The lowest band of a two-dimensional electron in a reversing magnetic field

H = −∂²/∂x² + (−i∂/∂y − A(x))² acts in the continuum plane. The field B = A′ is 2 for x < 0, −1 for 0 < x < 1.5 and 1 for x > 1.5, and A(0) = 0. Enclose E, the bottom of the spectrum.

Bounds are rounded outwards (lower ones down, upper ones up), and the least values of G and the parabolas' minima are rounded down. Gaps come from the printed numbers.

Here A = 2x, −x and x − 3 in turn. For ψ = e^(iky)f(x), the potential for f is (A − k)², with lowest level E(k). The commutator of the two velocities gives H ≥ B ≥ −1. Keeping some kinetic energy, H ≥ −0.8775∂²/∂x² + 0.35B, a potential with steps 0.7, −0.35 and 0.35 whose spectrum starts above 0.214.

From above, take f = 27 + 12x − 4x² on −1.5 < x < 4.5, and 0 elsewhere.
x | ∫f² | ∫f′² | ∫Af² | ∫A²f²
−1.5 to 0 | 4293/10 | 504 | −7047/20 | 31347/70
0 to 1.5 | 16443/10 | 72 | −53703/40 | 388557/280
1.5 to 4.5 | 10368/5 | 576 | −5832/5 | 52488/35
The best k is ⟨A⟩ ≈ −0.6899, with energy 0.2778 + 0.8042 − 0.4760, so E ≤ 0.606.

At k = −0.8, for any continuous F, expanding ∫(f′ + Ff)² ≥ 0 bounds E(k) by the least of G = F′ − F² + (A + 0.8)².
x | F | G | least
below −0.5 | −0.16 + 1.4x | 2.0144 + 3.648x + 2.04x² | 0.383
−0.5 to −0.25 | −0.32 + 1.08x | 1.6176 + 3.8912x + 2.8336x² | 0.380
−0.25 to 0 | −0.43 + 0.64x | 1.0951 + 3.7504x + 3.5904x² | 0.381
0 to 0.25 | −0.43 + 0.24x | 0.6951 − 1.3936x + 0.9424x² | 0.405
0.25 to 0.5 | −0.47 + 0.4x | 0.8191 − 1.224x + 0.84x² | 0.417
0.5 to 0.75 | −0.49 + 0.44x | 0.8399 − 1.1688x + 0.8064x² | 0.416
0.75 to 1 | −0.49 + 0.44x | 0.8399 − 1.1688x + 0.8064x² | 0.416
1 to 1.25 | −0.41 + 0.36x | 0.8319 − 1.3048x + 0.8704x² | 0.397
1.25 to 1.5 | −0.21 + 0.2x | 0.7959 − 1.516x + 0.96x² | 0.400
1.5 to 1.75 | −0.21 + 0.2x | 4.9959 − 4.316x + 0.96x² | 0.382
1.75 to 2 | −0.56 + 0.4x | 4.9264 − 3.952x + 0.84x² | 0.382
2 to 2.25 | −0.8 + 0.52x | 4.72 − 3.568x + 0.7296x² | 0.385
2.25 to 2.5 | −0.89 + 0.56x | 4.6079 − 3.4032x + 0.6864x² | 0.389
2.5 to 2.75 | −0.89 + 0.56x | 4.6079 − 3.4032x + 0.6864x² | 0.389
2.75 to 3 | −0.78 + 0.52x | 4.7516 − 3.5888x + 0.7296x² | 0.400
above 3 | −2.22 + x | 0.9116 + 0.04x | 1.031
So E(−0.8) ≥ 0.380, against an uncertified estimate of 0.511.

Outside −5.5 ≤ k ≤ 4, |A − k| ≥ 4 for 0 ≤ x ≤ 1.5. Any zero of A − k then has 2.5 magnetic lengths of uniform field on each side. Cut out with Neumann ends, that oscillator starts above 0.98|B|, and the potential is higher everywhere else, so E(k) ≥ 0.98. In between, E(k) − k² is a minimum of functions linear in k, so it's concave and lies above its chords. Fine step potentials bound E(k) at each node:
k | E(k) ≥ | parabola below E back to the last node (rounded) | its minimum
−5.5 | 1.999 | – | –
−4.2 | 1.999 | k² + 9.7000k + 25.0990 | 1.576 at −4.85
−3 | 1.993 | k² + 7.1950k + 14.5780 | 1.635 at −3.60
−1.6 | 1.004 | k² + 3.8936k + 4.6737 | 0.883 at −1.95
−1 | 0.538 | k² + 1.8233k + 1.3613 | 0.538 at −1
−0.82 | 0.510 | k² + 1.6644k + 1.2024 | 0.509 at −0.83
−0.7 | 0.519 | k² + 1.5950k + 1.1455 | 0.509 at −0.80
−0.1 | 0.817 | k² + 1.2967k + 0.9367 | 0.516 at −0.65
1 | 0.999 | k² − 0.7345k + 0.7335 | 0.598 at 0.37
1.7 | 0.999 | k² − 2.7000k + 2.6990 | 0.876 at 1.35
2.5 | 0.999 | k² − 4.2000k + 5.2490 | 0.839 at 2.10
3.2 | 0.999 | k² − 5.7000k + 8.9990 | 0.876 at 2.85
4 | 0.999 | k² − 7.2000k + 13.7990 | 0.839 at 3.60
The weakest stretch, −0.82 to −0.7, gives E ≥ 0.509.

Finite elements at k = −0.809 give E ≤ 0.51070. Adding nodes where the bound is weakest, with each E(k) bounded to five places:
nodes | weakest k | lower | gap/max abs(B) | seconds
2 | −0.70 | −22 | 11 | 0.9
4 | −3.09 | −3.9 | 2.2 | 1
7 | −1.64 | 0.13 | 0.19 | 2
11 | −0.70 | 0.451 | 0.030 | 4
14 | −0.83 | 0.51058 | 6.0e-5 | 5
With 14 nodes, the parabolas stay above the unrounded upper bound outside [−1, −0.7], so any minimizing k lies there.

At k = −0.809, ⟨x⟩ ≈ 1.22, ⟨(A − k)²⟩ ≈ 0.244 and E″ ≈ 1.5, and the regions hold 0.11843, 0.48314 and 0.39843 of the state (uncertified). The band dips at least 0.489 below the bulk Landau level 1.